Bottom of the lowest band, from local energies, in a tetragonal lattice with space group P4̄m2

A particle in the infinite continuum has H = −∇² + V, where

V = −0.1 C₁ − 0.1 C₂ + 0.1 C₃
C₁ = cos z
C₂ = cos x + cos y
C₃ = cos x sin z − cos y sin z

The coordinates are the phases bᵢ·r of the cell's reciprocal basis, so ∇² = ∂x² + ∂y² + 0.75∂z², with energies in units of ħ²b₁²/2m. Reciprocal vectors G = (h, j, l) have integer entries, and |G|² = h² + j² + 0.75l². Bound the least energy E₀, which is measured from V's mean.

Bounds and percentage ranges are rounded outwards (lower limits down, upper ones up). Percentages come from the printed numbers.

Term by term V ≥ −(0.1×1 + 0.1×2 + 0.1×2) = −0.5, and subdividing the cell proves V ≥ v = −0.301. To improve on E₀ ≥ −0.301, write H = (∇ + ∇S)†·(∇ + ∇S) + ε, with S real and periodic. Here ε = V + ∇²S − |∇S|² is the local energy of exp(−S). The first term is nonnegative and annihilates exp(−S), so min ε ≤ E₀ ≤ max ε (Barta).

Build S from C₁, C₂ and C₃. Each symmetrized wave C below has −∇²C = tC, so its coefficient in ∇Cᵢ·∇Cⱼ is that in CᵢCⱼ times (tᵢ + tⱼ − t)/2.

wave | t | size at most
C₁ | 0.75 | 1
C₂ | 1 | 2
C₃ | 1.75 | 2
C₄ = cos x cos z + cos y cos z | 1.75 | 2
C₅ = cos x cos y | 2 | 1
C₆ = cos 2z | 3 | 1
C₇ = cos 2x + cos 2y | 4 | 2
C₈ = cos x sin 2z − cos y sin 2z | 4 | 2
C₉ = cos 2x sin z − cos 2y sin z | 4.75 | 2
C₁₀ = cos x cos y cos 2z | 5 | 1
C₁₁ = cos 2x cos 2z + cos 2y cos 2z | 7 | 2

C₁² = 1/2 + (1/2) C₆, so |∇C₁|² = 3/8 − (3/8) C₆
C₁C₂ = C₄, so ∇C₁·∇C₂ = 0
C₁C₃ = (1/2) C₈, so ∇C₁·∇C₃ = −(3/8) C₈
C₂² = 1 + 2 C₅ + (1/2) C₇, so |∇C₂|² = 1 − (1/2) C₇
C₂C₃ = (1/2) C₉, so ∇C₂·∇C₃ = −(1/2) C₉
C₃² = 1/2 − C₅ − (1/2) C₆ + (1/4) C₇ + C₁₀ − (1/4) C₁₁, so |∇C₃|² = 7/8 − (3/4) C₅ − (1/8) C₆ − (1/16) C₇ − (3/4) C₁₀ + (7/16) C₁₁

For S = s₁C₁ + s₂C₂ + s₃C₃, ε has mean −0.375 s₁² − s₂² − 0.875 s₃², and its terms include C₁ times −0.1 − 0.75 s₁, C₂ times −0.1 − s₂ and C₃ times 0.1 − 1.75 s₃.

The coefficients −2/15, −0.1 and 2/35 would make ∇²S cancel V. Tuned for a term-by-term estimate, S = −0.13 C₁ − 0.1 C₂ + 0.057 C₃ gives
ε = −0.019180375 − 0.0025 C₁ + 0.00025 C₃ + 0.00243675 C₅ + 0.006743625 C₆ + 0.0052030625 C₇ − 0.0055575 C₈ − 0.0057 C₉ + 0.00243675 C₁₀ − 0.0014214375 C₁₁.
The waves add up to at most 0.05039 in size, so E₀ ≥ −0.0696.

Tuned for the true minimum, S = −0.12 C₁ − 0.095 C₂ + 0.053 C₃ gives
ε = −0.016882875 − 0.01 C₁ − 0.005 C₂ + 0.00725 C₃ + 0.00210675 C₅ + 0.005751125 C₆ + 0.0046880625 C₇ − 0.00477 C₈ − 0.005035 C₉ + 0.00210675 C₁₀ − 0.0012289375 C₁₁.
At (π, π/2, π/2), ε ≈ −0.0350, and subdivision proves −0.0371 ≤ ε ≤ 0.021 everywhere.

Since min ε is concave in S, it can be maximized numerically, and then proved by subdivision. The listed waves join S in order of their terms' sizes in the last ε above. The shortfall is measured from the upper end of −0.019340 ≤ E₀ ≤ −0.019339, which Ritz's method and a Schur complement give in 734 fully symmetric functions (the ground state is positive, so it has that symmetry).

waves in S | rounded coefficients of C₁, C₂, C₃ | E₀ ≥ | relative shortfall | time
C₁, C₂ and C₃ | −0.12, −0.095, 0.053 | −0.0371 | 92% | 79 ms
+ C₈, C₉ | −0.12, −0.094, 0.053 | −0.0371 | 92% (no gain) | 0.2 s
+ C₆, C₇, C₁₁ | −0.13, −0.099, 0.057 | −0.0217 | 12% | 0.3 s
+ C₄, C₅, C₁₀ | −0.13, −0.099, 0.057 | −0.0207 | 7.0% | 0.3 s
+ 11 more from the previous row's ε | −0.13, −0.099, 0.057 | −0.01976 | 2.2% | 0.9 s
+ 22 more from the previous row's ε | −0.13, −0.099, 0.057 | −0.01958 | 1.2% | 1.2 s

Add one wave to C₁, C₂ and C₃ and optimize again, for six of the eight others. C₆ with a rounded coefficient of 0.0028 gives E₀ ≥ −0.0328 (removing 24% of the shortfall). C₅, C₇, C₈, C₉ and C₁₁ each remove little or nothing.

Second-order perturbation theory gives −0.1²×(1/2)/0.75 − 0.1²×1/1 − 0.1²×(1/2)/1.75 ≈ −0.019524, which is provably too low, by 0.95% to 0.96% of |E₀|.